Free energy of the hard-core lattice gas on a two-dimensional net with coordination 6 and 7

The infinite net has sites A, B and C in each cell (x,y). The bonds are A–A(0,1), A–B, A–B(0,−1), A–B(0,1), A–C(−1,−1), A–C(−1,1), B–B(0,1), B–C(0,−1), B–C(0,1), C–C(0,1) and their translates, where a bare letter means cell 0. Each site holds n = 0 or 1 particles. The Boltzmann weight has a factor (1 − nᵢnⱼ) for each bond and (2/3)^nᵢ for each site. Z sums these weights on a box of N sites with free boundaries. Bound p = lim (ln Z)/N, which is −βf per site.

Bounds are rounded outwards (lower ones down, upper ones up). Gaps and percentages come from the printed numbers.

Label sublattices by y mod 2, and give the states 0, 1 independent probabilities (1, 0) on A, B₀ and C₀; (3/5, 2/5) on B₁ and C₁, which breaks no exclusion. By Gibbs–Bogoliubov, p is at least any state's entropy plus its mean log weight, here 0.2243 + (2/15) ln(2/3), so p ≥ 0.1702.

Order the sites by y, then x, then letter, and write the weight as a product of one factor W per site, which depends on that site and on a few earlier ones, its shield. Summing over the last site turns its W into a number R(shield), and so on backwards, so each site multiplies Z by between min R and max R. Moving a positive factor from some sites in one W to their translates in another leaves p unchanged, and can make R more even. Each site is numbered 0, and its shield 1, 2, … is the first k of its list, but always includes those before the semicolon, with which it interacts.
A: B(0,−1), A(0,−1), C(−1,−1); C(−1,0), C(0,−1), B(−1,0), A(1,−1), A(−1,0), B(1,−1), C(−2,0), C(1,−1), B(−2,0)
B: A, C(0,−1), B(0,−1), A(0,−1); C(−1,0), A(1,−1), B(1,−1), B(−1,0), C(1,−1), A(−1,0), A(2,−1), C(−2,0)
C: A(1,−1), C(0,−1), B(0,−1); B, A, B(1,−1), C(1,−1), C(−1,0), A(2,−1), B(−1,0), B(2,−1), A(−1,0)
States that break an exclusion within the shield cannot occur, and are left out.

With nothing moved, only the sites that interact with site 0 matter.
A: With the exclusion already obeyed on 1–2, W = (1 − n₀n₁)(1 − n₀n₂)(1 − n₀n₃) · (2/3)^n₀, so R(000) = 1 + 2/3 = 5/3, and otherwise R = 1.
B: With the exclusion already obeyed on 1–3, 1–4 and 3–4, W = (1 − n₀n₁)(1 − n₀n₂)(1 − n₀n₃)(1 − n₀n₄) · (2/3)^n₀, so R(0000) = 1 + 2/3 = 5/3, and otherwise R = 1.
C: W = (1 − n₀n₁)(1 − n₀n₂)(1 − n₀n₃) · (2/3)^n₀, so R(000) = 1 + 2/3 = 5/3, and otherwise R = 1.
Hence 1 × 1 × 1 ≤ e^(3p) ≤ 5/3 × 5/3 × 5/3, and 0.000 ≤ p ≤ 0.511.

At k = 3, move factors from 2 of A to 0 of A; 1 of B to 0 of A; 4 of B to 0 of A; 3 of B to 0 of B; 2 of B to 0 of C and 2 of C to 0 of C.
A: With the exclusion already obeyed on 1–2, W = (1 − n₀n₁)(1 − n₀n₂)(1 − n₀n₃) · (2/3)^n₀ · (3/4)^(n₀ − n₂) · (4/5)^(2n₀), so R(000) = 1 + 8/25 = 33/25, R(001) = R(100) = R(101) = 1, R(010) = R(011) = 4/3.
B: With the exclusion already obeyed on 1–3, 1–4 and 3–4, W = (1 − n₀n₁)(1 − n₀n₂)(1 − n₀n₃)(1 − n₀n₄) · (2/3)^n₀ · (5/4)^(−n₀ + n₁ + n₂ + n₃ + n₄), so R(0000) = 1 + 8/15 = 23/15, R(0101) = R(0110) = R(1100) = 25/16, and otherwise R = 5/4.
C: W = (1 − n₀n₁)(1 − n₀n₂)(1 − n₀n₃) · (2/3)^n₀ · (4/5)^n₀ · (3/4)^(n₀ − n₂), so R(000) = 1 + 2/5 = 7/5, R(001) = R(100) = R(101) = 1, and otherwise R = 4/3.
Hence 1 × 5/4 × 1 ≤ e^(3p) ≤ 4/3 × 25/16 × 7/5, and 0.074 ≤ p ≤ 0.357.

Next, arbitrary moved factors are optimized for each side separately, the lower one by a local search. The upper bound is then the Markov entropy decomposition, which replaces the entropy per site by that of a site given its shield. Gaps are relative to Δ ≈ 0.272, the midpoint of the best bounds.
k | shield states | p ≥ | p ≤ | gap/Δ | time
3 | 22 | 0.252 | 0.314 | 23% | 0.09 s
4 | 26 | 0.254 | 0.301 | 17% | 0.1 s
5 | 44 | 0.258 | 0.283 | 9.2% | 0.1 s
6 | 75 | 0.2679 | 0.2755 | 2.8% | 0.1 s
8 | 252 | 0.2719 | 0.2730 | 0.40% | 0.2 s
10 | 840 | 0.27200 | 0.27237 | 0.14% | 0.8 s
12 | 2,772 | 0.27218 | 0.27231 | 0.048% | 10 s

Adding B(−1,0) for A, A(1,−1) for B and B(1,−1) for C at k = 6 divides the gap by 3.3, while adding C(−1,0) for A and B for C at k = 4 removes 24% of it. The Bethe approximation, 0.2737, lies 0.51% of Δ above the best upper bound. At k = 8, the upper bound is 0.511 with nothing moved, 0.3137 with one-site factors, 0.2769 with pairs, 0.2731 with triples and 0.2730 with four-site factors, as with all factors.

The local distribution that attains the k = 12 upper bound has, uncertified, ⟨nᵢ⟩ = 0.153, against 0.133 in the product state. With the weight (2/3)^(nᵢ) changed to w^(nᵢ), the bounds on p are these.
w | product state ≥ | k = 8 ≥ | k = 8 ≤
1/3 | 0.095 | 0.17944 | 0.17974
1/2 | 0.135 | 0.23038 | 0.23100
3/5 | 0.156 | 0.25616 | 0.25705
2/3 | 0.170 | 0.2719 | 0.2730
3/4 | 0.186 | 0.2902 | 0.2916
4/5 | 0.195 | 0.3006 | 0.3022
7/8 | 0.209 | 0.3154 | 0.3172